Delsarte–Yudin bounds for 35 particles on the sphere S⁷ with the attractive–repulsive power law r³ − 5r

N = 35 classical particles lie on the unit sphere in ℝ⁸, and r is the chord between two. The energy E sums r³ − 5r over all 595 pairs, and E₀ is its minimum. Particles may coincide.

Bounds are rounded outwards (lower ones down, upper ones up). Gaps and the slack on the trial come from the printed bounds.

Write r³ − 5r as f(t), with t = x·y = 1 − r²/2. The zonal polynomials of S⁷ are P₁ = t, P₂ = (8t² − 1)/7, P₃ = (10t³ − 3t)/7, P₄ = (40t⁴ − 20t² + 1)/21, P₅ = (56t⁵ − 40t³ + 5t)/21, … By the addition theorem, each structure factor S_k = 1 + (2/35) Σ_pairs P_k(t) is a sum of squares. For h = Σ c_k P_k,
E = 612.5 c₀ − 17.5 h(1) + Σ_pairs (f − h) + 17.5 Σ_(k≥1) c_k S_k,
so E₀ ≥ 612.5 c₀ − 17.5 h(1) if h ≤ f and c₁, c₂, … ≥ 0. Numerically f = −3.98 − 0.479 P₁ + 1.92 P₂ + 0.629 P₃ + 0.351 P₄ + 0.232 P₅ + 0.168 P₆ + … The negative P₁ term rules out h = f.

Linear programs find h, and interval arithmetic proves h ≤ f. The dual optimum (uncertified) gives a particle w partners at each contact point t, and its first negative S_k shows the least degree worth trying next.
degree | t (w) with w ≥ 0.01 | f(t) | lower bound | next S_k ≤ −0.002 (k ≤ 14) | seconds
1 | 0.167 (34) | −4.303 | −2561 | S₂ = −2.8 | 0.02
2 | 0.315 (34) | −4.249 | −2528.1 | S₃ = −2.1 | 0.05
3 | 0.131 (25.6), 0.592 (8.4) | −4.3, −3.78 | −2482.5 | – | 0.04

The best of 300 descents has, numerically, 2 kinds of site (21 + 14). Its pairs lie at t = −0.168 (×84), −0.124 (×42), −0.072 (×105), 0.392 (×210), 0.416 (×42), 0.459 (×7), 0.464 (×105), where f = −4.072, −4.126, −4.182, −4.173, −4.141, −4.075, −4.067 (at the unrounded t). Its S_k start 8.1, 0.53, 0.090, 0.21, 0.57, 1.3. Its verified energy gives −2482.5 ≤ E₀ ≤ −2460.2. Random positions average −2369.7, so the correlation energy (the amount that the upper bound saves) is 90.5. Relative to the correlation energy, the gap is 111% at degree 1, 75% at 2 and 25% at 3.

A short certificate is exactly
h = −4.104 + 1.03 P₂ + 1.33 P₃,
with h ≤ f proved on 12 subintervals. It has h(1) = −1.744 against f(1) = 0, so E₀ ≥ −2483.2. Its slack on the trial is 23.0. From unrounded values, the S_k supply 50.7% of that, including S₂ (41.5%) and S₃ (9.2%). The table shares out the rest, assigning the trial's pairs to the nearest local minimum of f − h.
t | P₂, P₃ | f | h | pairs | share of slack
0.129 | −0.124, −0.052 | −4.300 | −4.301 | 231 | 39.5%
0.588 | 0.252, 0.038 | −3.791 | −3.793 | 364 | 9.8%

The same h gives E₀ ≥ −2.052N² + 0.872N for every N.
N | lower | upper
33 | −2205.9 | −2185.2
34 | −2342.5 | −2320.6
35 | −2483.2 | −2460.2
36 | −2628.0 | −2603.7
37 | −2777.0 | −2751.3